Choosing moments to bound the energy of a seven-site cluster with 10 bonds in the attractive Hubbard model

The seven sites have one orbital each, and the 10 bonds are 1–2–…–7, 1–3, 1–4, 1–7 and 4–7. The Hamiltonian is H = −Σ tᵢⱼhᵢⱼ + U Σ nᵢ↑nᵢ↓, where hᵢⱼ = Σσ (c†ᵢσ cⱼσ + h.c.) hops along a bond. The hopping tᵢⱼ is −0.3 on 1–3, and −1 on the other bonds, with U = −4.

E₀ is the lowest energy of this finite lattice model with six electrons. Which of 10 families of constraints raise a lower bound on it most?

Bounds are rounded outwards (lower ones down, upper ones up), and in the table of candidates, shares between 1.5% and 2% are rounded down. Unless stated otherwise, gaps and percentages come from the printed numbers.

The one-electron levels are −2.204, −1.723, −0.594, 0, 0.357, 1.305 and 2.859, so six free electrons close a shell below a gap of 0.594, at a total of −9.04. With the interaction, the best determinant found gives E₀ ≤ −15.3784, and a Lanczos vector of spin 0 over 1225 determinants gives E₀ ≤ −16.4123. Their difference, 1.0339, serves as the correlation energy.

A ground state makes the matrix ⟨A†B⟩ positive semidefinite for A, B in any list of operators, and has ⟨A†(Σnᵢ − 6)⟩ = 0, so the least ⟨H⟩ under these conditions is a lower bound. The first list has 1, cᵢσ, nᵢ, nᵢ↑nᵢ↓, cᵢ↑cᵢ↓, the spins Sᵢ and their adjoints. Averaging over spin rotations leaves 161 unknown moments, and the bound is −21.0409, which up to rounding is the free value plus U for three pairs. No state has the optimal moments found. They make site 1 empty, single and double with probabilities p₀ = 0.432, p₁ = 0.000 and p₂ = 0.568, for which Cauchy–Schwarz limits √(⟨h₁₂⟩² + ⟨h₁₃⟩² + ⟨h₁₄⟩² + ⟨h₁₇⟩²) to √(8p₁)(√p₀ + √p₂) = 0.00, yet they have √(0.809² + 0.311² + 0.690² + 1.426²) = 1.81.

At site 3 the equations of motion are
  [c₃↑, H] = 0.3c₁↑ + c₂↑ + c₄↑ − 4n₃↓c₃↑,
  [n₃↓c₃↑, H] = −4n₃↓c₃↑ + 0.3(n₃↓c₁↑ − S⁻₃c₁↓ + c†₁↓c₃↑c₃↓) + (n₃↓c₂↑ − S⁻₃c₂↓ + c†₂↓c₃↑c₃↓) + (n₃↓c₄↑ − S⁻₃c₄↓ + c†₄↓c₃↑c₃↓).
They suggest some of these 10 candidates, each taken together with adjoints, spin-rotated images and i ↔ j:
- Hubbard operators: nᵢ↓cᵢ↑ on the 7 sites
- hops: Σσ c†ᵢσ cⱼσ on the 10 bonds
- spin-flip hops: c†ᵢ↑cⱼ↓ on the 10 bonds
- spin-dressed electrons: Sᶻᵢcⱼ↑ + S⁻ᵢcⱼ↓ on the 10 bonds
- pair-dressed holes: c†ⱼ↓cᵢ↑cᵢ↓ on the 10 bonds
- spin-3/2 operators: S⁺ᵢcⱼ↓ on the 10 bonds
- distant pair dressings: c†ₖ↓cᵢ↑cᵢ↓ on the 8 pairs i, k two bonds apart
- distant hops: c†ᵢσ cₖσ′ on the 8 pairs i, k two bonds apart
- three-site density matrices: ρ ⪰ 0 on the 15 connected triples
- stationarity conditions: ⟨[H, A†B]⟩ = 0, true of any eigenstate, for A and B of the form cᵢ↑ or nᵢ↓cᵢ↑

Each round tries every candidate left. The table gives the share of the remaining gap that it closes, and the best is kept. A row ends when its family is kept. We stop after six rounds. Figures for sets whose bounds aren't printed use unrounded values.

candidate | round 1 | round 2 | round 3 | round 4 | round 5 | round 6
Hubbard operators | 85%
hops | 48% | 0% | 1% | 1% | 0.2% | 1%
spin-flip hops | 54% | 0% | 13% | 9% | 0.2% | <0.1%
spin-dressed electrons | 55% | 20% | 27% | 27%
pair-dressed holes | 0% | 19% | 31%
spin-3/2 operators | 0% | 0% | 7% | 5% | 0.5% | 0.2%
distant pair dressings | 0% | 9% | 13% | 12% | 14%
distant hops | 15% | 0% | 4% | 1.6% | 0.4% | 0.4%
three-site density matrices | 74% | 34%
stationarity conditions | 0% | 1% | 5% | 6% | 3% | 4%

round | added | moments | largest block | seconds for the kept set | E₀ ≥ | gap/correlation energy
1 | Hubbard operators | 224 | 14 | 0.06 | −17.1258 | 69%
2 | three-site density matrices | 1244 | 14 | 1.6 | −16.8867 | 46%
3 | pair-dressed holes | 1408 | 34 | 2.3 | −16.7396 | 32%
4 | spin-dressed electrons | 1752 | 54 | 3.3 | −16.6521 | 23%
5 | distant pair dressings | 2260 | 70 | 5.5 | −16.6178 | 20%
6 | stationarity conditions | 2277 | 70 | 6.5 | −16.6100 | 19%

The pair-dressed holes work together with the Hubbard operators: they raise the bound by under 0.001 in round 1, but by 0.133 in round 2. Once the Hubbard operators are in, the gain from three-site density matrices falls from 3.403 to 0.2391. Leaving one family out of the final set multiplies its gap by 3.3 (Hubbard operators), 1.49 (three-site density matrices), 1.44 (pair-dressed holes), 1.38 (spin-dressed electrons), 1.17 (distant pair dressings) and 1.04 (stationarity conditions).

Here are some uncertified moments of the optima found, beside the trial state's. Spin correlations are left out where the energy needn't fix them yet.

moment | round 1 | round 2 | round 6 | trial state
⟨n₁⟩ | 1.109 | 1.112 | 1.168 | 1.281
⟨n₂⟩ | 0.746 | 0.654 | 0.669 | 0.586
⟨n₃⟩ | 0.923 | 0.909 | 0.973 | 1.188
⟨n₄⟩ | 0.935 | 0.923 | 0.895 | 0.818
⟨n₅⟩ | 0.681 | 0.759 | 0.708 | 0.668
⟨n₁↑n₁↓⟩ | 0.458 | 0.445 | 0.473 | 0.528
⟨n₂↑n₂↓⟩ | 0.299 | 0.252 | 0.254 | 0.210
⟨n₃↑n₃↓⟩ | 0.392 | 0.369 | 0.404 | 0.506
⟨n₄↑n₄↓⟩ | 0.360 | 0.350 | 0.327 | 0.283
⟨n₅↑n₅↓⟩ | 0.265 | 0.298 | 0.269 | 0.245
⟨h₁₂⟩ | −0.847 | −0.827 | −0.794 | −0.698
⟨h₁₃⟩ | −0.113 | −0.083 | −0.102 | −0.234
⟨h₁₄⟩ | −0.700 | −0.626 | −0.642 | −0.685
⟨h₁₇⟩ | −0.949 | −1.066 | −1.017 | −1.006
⟨h₂₃⟩ | −0.933 | −0.811 | −0.879 | −0.960
⟨S₁·S₂⟩ | – | −0.055 | −0.048 | −0.040
⟨S₁·S₃⟩ | – | −0.004 | −0.009 | −0.011
⟨S₁·S₄⟩ | – | −0.039 | −0.034 | −0.038
⟨S₁·S₇⟩ | – | −0.079 | −0.068 | −0.066

The mean occupations per one-electron orbital, each rounded on its own, are:

level | round 1 | round 2 | round 6 | trial state
−2.204 | 1.865 | 1.838 | 1.835 | 1.796
−1.723 | 1.801 | 1.795 | 1.780 | 1.764
−0.594 | 1.204 | 1.368 | 1.312 | 1.438
0.000 | 0.568 | 0.510 | 0.497 | 0.363
0.357 | 0.400 | 0.311 | 0.341 | 0.376
1.305 | 0.127 | 0.112 | 0.148 | 0.165
2.859 | 0.035 | 0.068 | 0.087 | 0.097

With the multipliers checked in interval arithmetic, the families kept give −16.6100 ≤ E₀ ≤ −16.4123. For other values of U, here is the bracket with the first list and Hubbard operators, and the share of it that one more family closes.

U | −8 | −2 | 1 | 2 | 4 | 8 | 16
E₀ ≤ | −26.617 | −12.236 | −7.820 | −6.835 | −5.469 | −4.184 | −3.376
E₀ ≥ | −27.416 | −12.605 | −7.995 | −7.347 | −6.528 | −5.723 | −5.134
hops | 0% | 0% | 0% | 0% | 0% | 0% | 0%
spin-flip hops | 0% | 0% | 0% | 0% | 0% | 0% | 0%
spin-dressed electrons | 14% | 29% | 63% | 58% | 54% | 56% | 60%
pair-dressed holes | 23% | 18% | 16% | 9% | 6% | 5% | 3%
spin-3/2 operators | 0% | 0% | 0% | 0% | 0% | 0% | 0%
distant pair dressings | 5% | 14% | 20% | 13% | 8% | 4% | 2%
distant hops | 0% | 0% | 0% | 0% | 0% | 0% | 0%
three-site density matrices | 42% | 28% | 39% | 46% | 50% | 57% | 68%
stationarity conditions | 1% | 0.4% | 1% | 1% | 1% | 0.5% | 0.3%